8 to 45 fermions held together by an exponential well

N identical fermions move in the three-dimensional continuum at zero total momentum, with H = Σpᵢ²/2m + Σv(rᵢⱼ) over all pairs and v(r) = −12 exp(−r). Units are ħ = m = 1. They have four spin states. Bound the bottom E of the spectrum when these hold 3 + 3 + 1 + 1, 3 + 3 + 3 + 2, 9 + 7 + 6 + 3 or 20 + 16 + 7 + 2 particles.

Bounds are rounded outwards (lower ones down, upper ones up), with each boson energy in the summary rounded up. Gaps come from the printed numbers.

Pairs. At zero total momentum H is the sum over pairs of ap² + v with a = 2/N (Hall–Post), so an even pair is above that operator's lowest even level, and an odd pair above its lowest odd one (0 if there is none). Even pairs outnumber odd ones by at most Σ(column − row) over the Young diagram whose columns are the spin populations.
Stars. H is also half the sum, over each choice of a central particle, of the others moving independently around it in ap² + v with a = 1/(N − 1) (Lévy-Leblond). They must fill its levels by Pauli's rule. Let Fₙ be the sum of the lowest n states; labels such as 1p count the levels within a partial wave. A spin state with n particles then contributes [(N − n)Fₙ + nFₙ₋₁]/2.
Upper bounds come from determinants of oscillator orbitals, the lowest being exp(−r²/2s), filled in the order x, y, z, xx, xy, xz, yy, …. With Q quanta, their internal kinetic energy is (Q + (3/2)(N − 1))/2s, and their potential energy is a sum of Talmi integrals Iₖ, the means of v in the densities r²ᵏ exp(−r²/2s). As v is concave in r², any tangent α + λr² lies above it, and that solvable problem bounds E from the same side (envelope theory).

N = 3 + 3 + 1 + 1. At a = 1/4 the even and odd levels are at least −5.578 and −3.414. The diagram gives 2, so at least 13 of the 28 pairs are odd, and E ≥ 15 × (−5.578) + 13 × (−3.414) ≥ −128.1. At a = 1/7 the lowest states are at or above −6.491 (1s) and −4.524 (1p ×3), so E ≥ 5 F₃ + 3 F₂ + 7 F₁ = 5 × (−15.539) + 3 × (−11.015) + 7 × (−6.491) ≥ −156.2. The determinant has Q = 4 and ⟨H⟩ = 7.25/s + 14I₀ + 12I₁ + 2I₂. At s = 0.134, I₀, I₁, … ≈ −6.889, −5.679, −4.863, so ⟨H⟩ ≈ 54.1 − 174.3 and E ≤ −120.2. The tangent at r = 0.715 has α ≈ −7.969 and λ ≈ 4.105, so E ≤ 28α + 14.5√(16λ) ≤ −105.6.

N = 3 + 3 + 3 + 2. At a = 2/11 the even and odd levels are at least −6.110 and −4.054. The diagram gives 5, so at least 25 of the 55 pairs are odd, and E ≥ 30 × (−6.110) + 25 × (−4.054) ≥ −284.7. At a = 1/10 the lowest states are at or above −7.021 (1s) and −5.192 (1p ×3), so E ≥ 12 F₃ + 9 F₂ + F₁ = 12 × (−17.405) + 9 × (−12.213) + 1 × (−7.021) ≥ −325.8. The determinant has Q = 7 and ⟨H⟩ = 11/s + (51/2)I₀ + (41/2)I₁ + 9I₂. At s = 0.106, I₀, I₁, … ≈ −7.305, −6.151, −5.358, so ⟨H⟩ ≈ 103.8 − 360.6 and E ≤ −256.8. The tangent at r = 0.657 has α ≈ −8.264 and λ ≈ 4.734, so E ≤ 55α + 22√(22λ) ≤ −230.0.

N = 9 + 7 + 6 + 3. At a = 2/25 the even and odd levels are at least −7.331 and −5.590. The diagram gives −47, so on average at least 173.5 of the 300 pairs are odd, and E ≥ 126.5 × (−7.331) + 173.5 × (−5.590) ≥ −1898. At a = 1/24 the lowest states are at or above −8.149 (1s), −6.658 (1p ×3), −5.776 (2s) and −5.468 (1d ×5), so E ≥ 8 F₉ + 4.5 F₈ + 9 F₇ + 13 F₆ + 3 F₅ + 11 F₃ + 1.5 F₂ = 8 × (−55.771) + 4.5 × (−50.303) + 9 × (−44.835) + 13 × (−39.367) + 3 × (−33.899) + 11 × (−21.465) + 1.5 × (−14.807) ≥ −1948. The determinant has Q = 31 and ⟨H⟩ = 33.5/s + (5259/64)I₀ + (2113/16)I₁ + (529/32)I₂ + (873/16)I₃ + (939/64)I₄. At s = 0.0623, I₀, I₁, … ≈ −8.169, −7.158, −6.439, −5.880, −5.423, so ⟨H⟩ ≈ 538 − 2123 and E ≤ −1585. The tangent at r = 0.568 has α ≈ −8.731 and λ ≈ 5.986, so E ≤ 300α + 67√(50λ) ≤ −1460.

N = 20 + 16 + 7 + 2. At a = 2/45 the even and odd levels are at least −8.074 and −6.559. The diagram gives −296, so at least 643 of the 990 pairs are odd, and E ≥ 347 × (−8.074) + 643 × (−6.559) ≥ −7020. At a = 1/44 the lowest states are at or above −8.795 (1s), −7.522 (1p ×3), −6.738 (2s), −6.487 (1d ×5), −5.870 (2p ×3) and −5.605 (1f ×7), so E ≥ 12.5 F₂₀ + 10 F₁₉ + 14.5 F₁₆ + 8 F₁₅ + 19 F₇ + 3.5 F₆ + 21.5 F₂ + F₁ = 12.5 × (−127.379) + 10 × (−121.774) + 14.5 × (−104.959) + 8 × (−99.354) + 19 × (−51.073) + 3.5 × (−44.586) + 21.5 × (−16.317) + 1 × (−8.795) ≥ −6613. The determinant has Q = 88 and ⟨H⟩ = 77/s + ⟨V⟩. At s = 0.0444, ⟨H⟩ ≈ 1734.2 − 7199.9 and E ≤ −5465. The tangent at r = 0.538 has α ≈ −8.892 and λ ≈ 6.512, so E ≤ 990α + 154√(90λ) ≤ −5074.

Summary. The first bound puts every pair in the even level. The gap is between the best lower bound and the upper one, relative to the size of the lower bound.
N | no Pauli rule | parity | stars | upper bound | gap
3 + 3 + 1 + 1 | −156.2 | −128.1 | −156.2 | −120.2 | 6.2% (parity)
3 + 3 + 3 + 2 | −336.1 | −284.7 | −325.8 | −256.8 | 9.8% (parity)
9 + 7 + 6 + 3 | −2200 | −1898 | −1948 | −1585 | 16% (parity)
20 + 16 + 7 + 2 | −7994 | −7020 | −6613 | −5465 | 17% (stars)
Subtracting the energy of a Gaussian state of as many bosons proves that antisymmetry costs at least −128.1 + 155.0 = 26.9 for N = 8, −284.7 + 334.0 = 49.3 for N = 11, −1898 + 2192 = 294 for N = 25 and −6613 + 7974 = 1361 for N = 45.